26 particles with the Gaussian core exp(−2r²) in a periodic 3D cell

26 identical classical particles lie in a periodic cell of volume 26, which is a right prism over a 60° rhombus, with c/a = √(8/3). They and their images interact by v(r) = exp(−2r²). Enclose e₀, the least value of the energy per particle e.

Bounds, including those on the frustration, are rounded outwards (lower ones down, upper ones up). Gaps come from the printed bounds.

The edges are 2.639, 2.639, 4.31, and the wave exp(2πik·x) with indices (n₁ n₂ n₃) has k² = q/167.18, where q = 32n₁² + 32n₂² + 9n₃² − 32n₁n₂. Take Ewald's split v = s + w with w = v and s = 0, as this Gaussian is wide, and let a hat denote the Fourier transform. Then e = b + ½ Σ s(r) + ½ Σ m ŵ(k). The first sum is over a particle's partners and images, averaged over particles, and the second over k ≠ 0, with m = |Σ exp(2πik·x)|²/676. The constant is b = [ŵ(0) − w(0)]/2 = 0.484351. Both sums are nonnegative, so e₀ ≥ 0.4843.

A Bravais lattice fits if its reciprocal basis has integer indices with determinant ±26. The best found are:
basis | q | first three r (partners) | ½ Σ m ŵ | e, at most
(1 0 4) (1 −1 −3) (3 2 0) | 176, 177, 224 | 0.993 (2), 1.124 (2), 1.142 (2) | 0.02910 | 0.51346
(2 2 2) (1 2 −3) (1 −1 −4) | 164, 177, 240 | 0.988 (2), 1.106 (2), 1.129 (2) | 0.032055 | 0.51641
(2 2 −2) (1 0 4) (1 −1 −4) | 164, 176, 240 | 0.988 (2), 1.087 (2), 1.106 (2) | 0.03274 | 0.51710
(0 2 2) (1 0 4) (2 2 −3) | 164, 176, 209 | 0.988 (2), 1.053 (2), 1.106 (2) | 0.03392 | 0.51828
The best of 304 numerical descents is lower by 8×10⁻⁵. A particle's nearest partners average 2 at 0.99–1.03, 9.62 at 1.07–1.24, 0.15 at 1.26, 0.23 at 1.27–1.28 and 0.46 at 1.36–1.37, and its verified energy gives e₀ ≤ 0.51338.

Following Delsarte and Yudin, move a function g(x) = Σ g_k cos(2πk·x)/26 from the first sum to the second. Both stay nonnegative if g lies below s summed over images and g_k ≥ −ŵ(k), and the bound rises by [g₀ − g(0)]/2. Linear programs find g, and Taylor bounds on boxes prove the inequality. Gaps are relative to the 0.0290 between b and the upper bound. Unused waves have g_k = 0, so their ½ Σ m ŵ is dropped, which is listed for the best trial on the same scale. The relaxed (dual) optimum can give an unused wave an impossible m ≤ −0.002, and the first with k² < 5.5 is named.
q up to | waves | lower bound | gap | dropped | violated | seconds
41 | 22 | no gain | – | 100% | m(0 0 5) = −0.020 | 0.08
113 | 66 | no gain | – | 100% | m(3 2 2) = −0.0027 | 0.08
177 | 134 | 0.4861 | 94% | 28% | m(3 2 2) = −0.071 | 0.7
393 | 390 | 0.50837 | 17% | under 0.1% | m(4 3 0) = −0.094 | 1.4
612 | 760 | 0.50924 | 14% | under 0.1% | m(2 2 8) = −0.016 | 4.0
816 | 1164 | 0.50928 | 14% | under 0.1% | m(2 1 9) = −0.089 | 5.3
So 0.50928 ≤ e₀ ≤ 0.51338.

Some waves of the best certificate, with m averaged over those related by symmetry (uncertified; 0 means zero within the solvers' tolerance):
indices | number | q | k | ŵ | ŵ + g_k | m, relaxed | m, trial
(0 0 1) | 2 | 9 | 0.232 | 1.51 | 1.36 | 0 | 0
(1 1 0) | 6 | 32 | 0.438 | 0.766 | 0.662 | 0 | 2×10⁻⁵
(0 0 2) | 2 | 36 | 0.464 | 0.680 | 0.582 | 0 | 0
(2 1 0) | 6 | 96 | 0.758 | 0.116 | 0.0705 | 0 | 0.0001
(2 1 1) | 12 | 105 | 0.793 | 0.0887 | 0.0494 | 0 | 1×10⁻⁶
(1 1 3) | 12 | 113 | 0.822 | 0.0701 | 0.0374 | 0 | 0.0001
(2 2 0) | 6 | 128 | 0.875 | 0.0450 | 0.0180 | 0 | 1×10⁻⁵
(2 1 2) | 12 | 132 | 0.889 | 0.0400 | 0.0144 | 0 | 2×10⁻⁹
(2 2 1) | 12 | 137 | 0.905 | 0.0345 | 0.0121 | 0 | 4×10⁻⁵
(0 0 4) | 2 | 144 | 0.928 | 0.0281 | 0.0107 | 0 | 0.0026
(2 2 2) | 12 | 164 | 0.990 | 0.0156 | 0.0022 | 0 | 7×10⁻⁹
(1 1 4) | 12 | 176 | 1.026 | 0.0109 | 0 | 0.059 | 0.17
(2 1 3) | 12 | 177 | 1.029 | 0.0106 | 0 | 0.12 | 0.15
(2 2 3) | 12 | 209 | 1.118 | 0.00412 | 0 | 0.22 | 0.027
(3 2 0) | 12 | 224 | 1.158 | 0.00265 | 0 | 0.15 | 0.17
(0 0 5) | 2 | 225 | 1.160 | 0.00257 | 0 | 0.075 | 4×10⁻¹¹
(3 2 1) | 24 | 233 | 1.181 | 0.00203 | 0 | 0.14 | 0.17
(2 1 4) | 12 | 240 | 1.198 | 0.00165 | 0 | 0.12 | 0.014
(1 1 5) | 12 | 257 | 1.240 | 0.000999 | 0 | 0.080 | 7×10⁻⁸
(3 2 2) | 24 | 260 | 1.247 | 0.000914 | 0 | 0.035 | 1×10⁻⁶
(3 2 3) | 24 | 305 | 1.351 | 0.000242 | 0.00049 | 0 | 0.071
Over all waves, and from unrounded values, the trial's ½ Σ (ŵ + g_k) m is 25% of the gap, with 10% from (3 2 3), and its pairs' s − g is the rest.

The infinite bcc crystal has e = 0.50793. This cell provably frustrates it, by between 0.0013 and 0.0055 per particle.